Onsager's bound for 19 ions in an anisotropic harmonic trap

19 classical point ions move in three dimensions, each of charge q = 1. A pair at distance r has the energy qq′/r, and the trap gives each particle (x² + y² + 4z²)/2. Enclose the lowest energy E₀.

Bounds are rounded outwards (lower ones down, upper ones up), and the balanced spring constants down. Gaps come from the printed bounds.

Onsager's idea is to smear each charge over a ball of radius a. By Newton's theorem that can only lower the repulsions, and it adds the self-energy 3q²/(5a). The result is a charged fluid, whose energy is convex in its density, so it can't lie below the fluid's equilibrium.

The fluid. A uniform ellipsoid with charge Q = 19 cancels the trap if its semi-axes have the product 3Q/6 = 19/2 and its depolarizing factors are 1/6, 1/6 and 2/3. The semi-axes X, Y, Z = 3.1873, 3.1873, 0.9353 balance spring constants of 0.9998, 0.9998, 3.9992, just below the true ones, which keeps the bound valid. Its energy is 0.9Q² R_F(X², Y², Z²) = 324.9 × 0.4177797 ≈ 135.7366, with Carlson's elliptic integral.

Smearing also raises a particle's trap energy by (3/5)qa². The two costs are least at a³ = (1/2)q, when the ball has the fluid's density, and then total 0.9q²/a. So a = 0.7937, and with the unrounded a each particle costs 1.133929. Subtracting 21.5447 gives E₀ ≥ 114.191.

The best of 300 numerical descents gives 114.191 ≤ E₀ ≤ 114.832. Smearing adds 2.394 to each of its second moments Σqx², which the table compares with the fluid's.
axis | fluid's edge | farthest particle | fluid's moment | crystal's | smeared crystal's
x | 3.19 | 2.38 | 38.60 | 36.21 | 38.60
y | 3.19 | 2.39 | 38.60 | 35.52 | 37.91
z | 0.94 | 0.45 | 3.324 | 1.205 | 3.599

Overlapping balls account for 12.6% of the gap (uncertified, from unrounded values): 40 pairs within 1.59, the closest at 1.20. The rest is the smeared crystal's energy above the fluid's. Relative to the correlation energy, 20.90, by which the crystal undercuts the 135.7366 of the fluid, the gap is 3.1%. Other shapes, each at its best size, do no better:
smearing | lower bound | gap
hollow spheres | 113.11 | 8.2%
Gaussian clouds | 113.46 | 6.6%

By the virial theorem the trap holds a third of E₀, so in any ground state its energy is between 38.063 and 38.278.